Order of two Bloch levels at Γ in a hexagonal lattice with plane group p3m1

A particle in the infinite continuum has H = −∇² + V, with

V = −C₁ − 0.5 C₂
C₁ = cos x + cos y + cos(x − y)
C₂ = sin(3x − 2y) − sin(3x − y) + sin(2x − 3y) − sin(2x + y) − sin(x − 3y) + sin(x + 2y)

The coordinates are the phases bᵢ·r of the cell's reciprocal basis, so ∇² = ∂x² + ∂x∂y + ∂y², with energies in units of ħ²b₁²/2m. Reciprocal vectors G = (h, j) have integer entries, and |G|² = h² + hj + j².

At Bloch vector k = (0, 0), sector A is odd under (x, y) → (−x + y, y) and (−y, −x). Sector B is even under (−x + y, y) and (−y, −x). Bound their lowest levels, E_A and E_B, and Δ = E_B − E_A.

Bounds are rounded outwards (lower ones down, upper ones up). Percentages, and bounds on Δ for this V, come from the printed numbers.

Term by term V ≥ −(1×3 + 0.5×6) = −6, and subdividing the cell proves V ≥ v = −3.12.

Sector A has symmetrized waves of kinetic energy 3, 7, 7, …, of which nine are needed.

function | kinetic energy t | mean square
f₁ = sin(2x − y) − sin(x − 2y) − sin(x + y) | 3 | 3/2
f₂ = cos(3x − 2y) − cos(3x − y) − cos(2x − 3y) + cos(2x + y) + cos(x − 3y) − cos(x + 2y) | 7 | 3
f₃ = sin(3x − 2y) + sin(3x − y) − sin(2x − 3y) − sin(2x + y) − sin(x − 3y) − sin(x + 2y) | 7 | 3
f₄ = sin(4x − 2y) − sin(2x − 4y) − sin(2x + 2y) | 12 | 3/2
f₅ = cos(4x − 3y) − cos(4x − y) − cos(3x − 4y) + cos(3x + y) + cos(x − 4y) − cos(x + 3y) | 13 | 3
f₆ = sin(4x − 3y) + sin(4x − y) − sin(3x − 4y) − sin(3x + y) − sin(x − 4y) − sin(x + 3y) | 13 | 3
f₇ = cos(5x − 3y) − cos(5x − 2y) − cos(3x − 5y) + cos(3x + 2y) + cos(2x − 5y) − cos(2x + 3y) | 19 | 3
f₈ = cos(5x − 4y) − cos(5x − y) − cos(4x − 5y) + cos(4x + y) + cos(x − 5y) − cos(x + 4y) | 21 | 3
f₉ = cos(6x − 4y) − cos(6x − 2y) − cos(4x − 6y) + cos(4x + 2y) + cos(2x − 6y) − cos(2x + 4y) | 28 | 3

C₁f₁ = (1/2) f₃
C₂f₁ = (1/2) f₂ − (1/2) f₅ − (1/2) f₇
Vf₁ = −0.25 f₂ − 0.5 f₃ + 0.25 f₅ + 0.25 f₇
C₁f₃ = f₁ + (1/2) f₃ + f₄ + (1/2) f₆
C₂f₃ = −f₂ − f₈ − (1/2) f₉
Vf₃ = −f₁ + 0.5 f₂ − 0.5 f₃ − f₄ − 0.5 f₆ + 0.5 f₈ + 0.25 f₉

So f₁ has energy θ = 3, and squared couplings (after normalization) w₂ = 0.25²×2 = 0.125, w₃ = 0.5²×2 = 0.5, w₅ = 0.25²×2 = 0.125 and w₇ = 0.25²×2 = 0.125. Orthogonal to f₁ and f₃, H ≥ t + v ≥ 7 − 3.12 = 3.88. So E = 2.771 is a lower bound if the Schur complement of H − E on f₁ and f₃ is nonnegative. Each other function lowers that by at most the product of its couplings over t + v − E, which leaves 3/2 × [[a, b], [b, c]], with
a = 0.229 − 0.125/1.109 − 0.125/7.109 − 0.125/13.109 ≥ 0.0891
c = 7.458 − 0.5/1.109 − 1/6.109 − 0.5/7.109 − 0.5/15.109 − 0.125/22.109 ≥ 6.7343
|b| = |−1 + 0.25/1.109| ≤ 0.7746
As a > 0 and ac ≥ b², E_A ≥ 2.771. From above, f₁ + u f₃ has energy (3 − 2 u + 13 u²)/(1 + 2 u²), and u = 0.14 gives E_A ≤ 2.863.

Sector B starts at t = 0, 1, 1, …, of which eight are needed.

function | t | mean square
g₁ = 1 | 0 | 1
g₂ = cos x + cos y + cos(x − y) | 1 | 3/2
g₃ = cos(2x − y) + cos(x − 2y) + cos(x + y) | 3 | 3/2
g₄ = cos 2x + cos 2y + cos(2x − 2y) | 4 | 3/2
g₅ = sin 2x − sin 2y − sin(2x − 2y) | 4 | 3/2
g₆ = sin(3x − 2y) − sin(3x − y) + sin(2x − 3y) − sin(2x + y) − sin(x − 3y) + sin(x + 2y) | 7 | 3
g₇ = sin 3x − sin 3y − sin(3x − 3y) | 9 | 3/2
g₈ = sin(4x − 3y) − sin(4x − y) + sin(3x − 4y) − sin(3x + y) − sin(x − 4y) + sin(x + 3y) | 13 | 3

C₁g₁ = g₂
C₂g₁ = g₆
Vg₁ = −g₂ − 0.5 g₆
C₁g₂ = (3/2) g₁ + g₂ + g₃ + (1/2) g₄
C₂g₂ = −g₅ − (1/2) g₆ − g₇ + (1/2) g₈
Vg₂ = −1.5 g₁ − g₂ − g₃ − 0.5 g₄ + 0.5 g₅ + 0.25 g₆ + 0.5 g₇ − 0.25 g₈

Here θ = 0, and w₂ = 1²×(3/2) = 1.5 and w₆ = 0.5²×3 = 0.75. Keeping g₁ and g₂, with E = −2.13 below 1 − 3.12:
a = 2.13 − 0.75/6.01 ≥ 2.005
c = 3.195 − 1.5/2.01 − 0.75/3.01 − 0.1875/6.01 − 0.375/8.01 − 0.1875/12.01 ≥ 2.105
|b| = |−1.5 + 0.375/6.01| ≤ 1.438
As a > 0 and ac ≥ b², E_B ≥ −2.13. From above, g₁ + u g₂ has energy (−3 u)/(1 + 1.5 u²), and u = 0.82 gives E_B ≤ −1.22.

So far −4.993 ≤ Δ ≤ −3.991, which already puts B lower. Now let P project on a sector's n functions of least kinetic energy, listed above or not. Ritz's upper bound ignores the rest. Schur's lower bound keeps the couplings to them, but lowers V to −3.12 among them. Aronszajn's lowers W = V + 3.12 ≥ 0 to WP(PWP)⁻¹PW, and also bounds the second level, which Temple's inequality needs.

sector | n | Ritz (upper) | Schur | Aronszajn | Temple | (upper − best lower)/splitting | time
A | 1 | 3.00 | 2.51 | 2.56 | 2.00 | 10% | 3 ms
A | 3 | 2.849 | 2.819 | 2.820 | 2.770 | 0.68% | 3 ms
A | 8 | 2.8267 | 2.8255 | 2.8255 | 2.8211 | 0.028% | 3 ms
A | 19 | 2.8256791 | 2.8256755 | 2.8256755 | 2.8256381 | 8.4×10⁻⁵% | 4 ms
B | 1 | 0.00 | −2.71 | −2.30 | no bound | 54% | 3 ms
B | 3 | −1.22 | −1.75 | −1.58 | −2.04 | 8.4% | 3 ms
B | 8 | −1.437 | −1.465 | −1.462 | −1.537 | 0.58% | 3 ms
B | 19 | −1.458014 | −1.458062 | −1.458061 | −1.458552 | 0.0011% | 4 ms

Hence −4.2837401 ≤ Δ ≤ −4.2836895, and B is lower. Among all the levels at this k (uncertified), E_A is band 13 and E_B is band 1.

First-order perturbation theory gives Δ = −3. Second order gives 3 − 0.625/4 − 0.125/10 − 0.125/16 ≈ 2.82344 for A, which is provably too low, by about 0.052% of |Δ|. For B it gives 0 − 1.5/1 − 0.75/7 ≈ −1.60714, which is provably too low, by about 3.5% of |Δ|.

With λV in place of V, the two unrounded second-order sums predict Δ ≈ −3 − 1.431 λ².

λ | predicted | certified Δ
−1 | −4.43 | [−3.67, −3.66]
0.25 | −3.09 | [−3.11, −3.10]
0.5 | −3.36 | [−3.42, −3.41]
1 | −4.43 | [−4.29, −4.28]
2 | −8.72 | [−6.10, −6.09]
4 | −25.9 | [−9.00, −8.99]